Three charges in a plane, odd under reflection: finding a lower bound with a short, complete proof

Particles 1, 2 and 3 move in the xy plane with masses 1, 1 and 4 and charges −1, −1 and 2, and their centre of mass is at rest. The distances of 1 and 2 from 3 are a and b, and from each other u. Throughout, ∇² stands for Σ∇ᵢ²/mᵢ and ∇f·∇g for Σ∇ᵢf·∇ᵢg/mᵢ, summed over the moving particles. E is the lowest level with orbital angular momentum 0 whose spatial wave function is odd under y → −y. In units with ħ = 1, in which the Coulomb energy of unit charges at unit distance is 1,
  H = −∇²/2 + V, with V = −2/a − 2/b + 1/u.
A large variational calculation gives E ≈ −1.01339 (computed), and the continuum for this symmetry starts at −32/45 (the symmetry rules out s orbitals). The task is to prove a lower bound without a basis set.

Use Hylleraas's coordinates s = a + b, t = a − b and u. Let p = ab, and let c = (a² + b² − u²)/(2ab) be the cosine of the angle at 3. So V = 1/u − 2s/p, and the configurations are |t| ≤ u ≤ s. The Cartesian coordinates x₁, y₁, x₂, y₂ are measured from 3. The lowest state is unique and has no nodes beyond those that its symmetry forces, so it is χ times a function of s, t and u that is even in t, where χ = x₁y₂ − y₁x₂. As ∇²χ = 0, ∇²(χf) = χΔf, where Δf = ∇²f + 2∇χ·∇f/χ. Then
  |∇s|² = 5/2 + c/2, |∇t|² = 5/2 − c/2, |∇u|² = 2, ∇s·∇t = 0, ∇s·∇u = s(1 − c)/u, ∇t·∇u = t(1 + c)/u, Δs = 15s/(4p), Δt = −15t/(4p), Δu = 6/u.

The local energy of φ = χ exp(−S) is
  W = Hφ/φ = V + ΔS/2 − |∇S|²/2.
For any state ψ of this form, integration by parts gives ⟨ψ|H − W|ψ⟩ = ∫|∇ψ − ψ∇φ/φ|²/2 ≥ 0, so E ≥ inf W (Barta's inequality). Here S must be finite inside the region. It may have cusps, but no kink across a surface, which would add a delta function to W. To be checked by hand, the proof must be short, so allow at most 30 terms in the numerator of W minus a constant, as one fraction in s, t and u. Limits are for ε → 0⁺. Proved bounds are rounded outwards.

A beam search adds simple terms to S one at a time, within that limit, with constants sized from the variational calculation. At each step it keeps up to three forms of S, judged by their gap to the computed E and the length of the numerator, and in all it tries about 60. The steps below retrace the winning form, and show in hindsight that all but the last fall short of the final bound. Each new term is compared with others that are picked afterwards, from those that do clearly worse, or from the best few of those that are too long for the search.

Start with S = αs, for which
  W = 1/u − 5α²/4 + (15α − 16)s/(8p) − α²c/4.
A search over simple configurations finds a few that bound inf W from above.
  At s = 2 + ε, t = 2, u = 2 (particle 2 at 3, in line on the same side of 3), εW tends to C₁ = 15α/4 − 4, which must not be negative.
  At s = 2/ε, t = 1/ε, u = 1/ε (both far away, in line on the same side of 3), W tends to W₁ = −3α²/2.
So inf W ≤ W₁ + C₁ = −3α²/2 + 15α/4 − 4 = −53/32 − 3(4α − 5)²/32. Whatever the coefficients, that is at most −1.65.

Some candidates for a term βf, with all the coefficients optimized (computed):
  f | terms in the numerator | best β | inf W
  t²/u | 15 | −0.056 | −1.37
  t²/s | 14 | −0.040 | −1.48
  ln(2 + u) | 16 | no gain (meaning under about 1% of what is left to gain)
  t²u/s² | 23 | −0.027 | −1.58
  t²/(2 + s)² | 46 | no gain
The winning form has f = t²/u, for which Δf = −2t²(3 + 2c)/u³ + (5 − c)/u − 15t²/(2up), so that S = αs + βt²/u and
  W = −2βt²(1 + c)/u³ − βt²/u³ + (5β + 2)/(2u) − 5α²/4 + αβst²(1 − c)/u³ + (15α − 16)s/(8p) + 2β²t⁴(1 + c)/u⁴ − β²t⁴/u⁴ − 15βt²/(4up) − 5β²t²/u² − βc/(2u) + β²t²c/u² − α²c/4.
A search over simple configurations finds a few that bound inf W from above.
  At s = ε, t = 0, u = ε (both at 3, in line on opposite sides of 3), εW tends to C₁ = 15α/2 + 3β − 7, which must not be negative.
  At s = 2 + ε, t = 2, u = 2 (particle 2 at 3, in line on the same side of 3), εW tends to C₂ = 15α/4 − 15β/2 − 4, which must not be negative.
  At s = 2/ε, t = 1/ε, u = 1/ε (both far away, in line on the same side of 3), W tends to W₁ = −3α²/2 − β².
So inf W ≤ W₁ + C₁/3 + C₂/6 = −3α²/2 − β² + 25α/8 − β/4 − 3 = −521/384 − (24α − 25)²/384 − (8β + 1)²/64. Whatever the coefficients, that is at most −1.35.

Some candidates for a term γf, with all the coefficients optimized (computed):
  f | terms in the numerator | best γ | inf W
  su | 29 | no gain
  ln(5 + u) | 35 | 1.1 | −1.22
  ln(5 + s) | 39 | 0.70 | −1.10
  u²/s | 25 | no gain
  u | 16 | 0.14 | −1.30
The winning form has f = u, for which Δf = 6/u, so that S = αs + βt²/u + γu.
The optimum has α ≈ 0.910, β ≈ −0.0781 and γ ≈ 0.135. To leave room to round the coefficients, aim for E ≥ −1.32.

Round the coefficients to fractions one at a time, optimizing the rest again. Repeat with larger denominators, and keep the shortest proof found. With S = 114s/125 − 2t²/(25u) + 17u/125,
  ∂S/∂s = 114/125
  ∂S/∂t = −4t/(25u)
  ∂S/∂u = 17/125 + 2t²/(25u²)
  ΔS = 4t²(3 + 2c)/(25u³) + 2(26 + 5c)/(125u) + 171s/(50p) + 3t²/(5up)
Multiply W + 1.32 by D = 15625u⁴(s² − t²), which is positive, one part at a time:
  D(V + 1.32) = 15625s²u³ − 125000su⁴ − 15625t²u³ + 20625s²u⁴ − 20625t²u⁴
  DΔS/2 = 6250s²t²u + 3875s²u³ + 106875su⁴ − 1250t⁴u + 11125t²u³ − 1250u⁵
  D|∇S|²/2 = 6498u⁴(3s² − 2t² − u²) + 228su(10t² + 17u²)(u² − t²) + 200t²u²(2s² − 3t² + u²) − 40t²(10t² + 17u²)(s² − u²) + (10t² + 17u²)²(s² − t²)
    = −300s²t⁴ + 60s²t²u² + 19783s²u⁴ − 2280st⁴u − 1596st²u³ + 3876su⁵ − 100t⁶ − 540t⁴u² − 12405t²u⁴ − 6498u⁶
  N = D(W + 1.32) = 6250s²t²u + 19500s²u³ − 18125su⁴ − 1250t⁴u − 4500t²u³ − 1250u⁵ + 300s²t⁴ − 60s²t²u² + 842s²u⁴ + 2280st⁴u + 1596st²u³ − 3876su⁵ + 100t⁶ + 540t⁴u² − 8220t²u⁴ + 6498u⁶
Using the symmetry, put t = svw and u = sv, with s ≥ 0, 0 ≤ v ≤ 1 and 0 ≤ w ≤ 1. Then
  N = s⁵v³N₁
  N₁ = 19500 − 18125v + 842sv − 1250v² + 6250w² − 3876sv² + 6498sv³ − 60svw² − 4500v²w² + 1596sv²w² − 8220sv³w² + 300svw⁴ − 1250v²w⁴ + 2280sv²w⁴ + 540sv³w⁴ + 100sv³w⁶
    = 125N₂ + 2svN₃
  N₂ = 156 − 145v − 10v² + 50w² − 36v²w² − 10v²w⁴ = 2(1 − v)²(78 + 25w²) + v(1 − v)(167 + 100w²) + v²N₄
  N₄ = 1 + 14w² − 10w⁴ = 10w²(1 − w²) + 1 + 4w²
  N₃ = 421 − 1938v + 3249v² − 30w² + 798vw² − 4110v²w² + 150w⁴ + 1140vw⁴ + 270v²w⁴ + 50v²w⁶
    = 100(2 − 5v + 3vw²)² + 133(w² − v)² + (1 − w²)²(17 + 66v + 592v² + 74v²w²) + 2(1 − v)(2 + 2w² + 537vw⁴) + 24v²(1 − w⁶)
In the final forms, every term is a product of squares and of factors that are nonnegative in the allowed ranges, so W ≥ −1.32 everywhere, and E ≥ −1.32.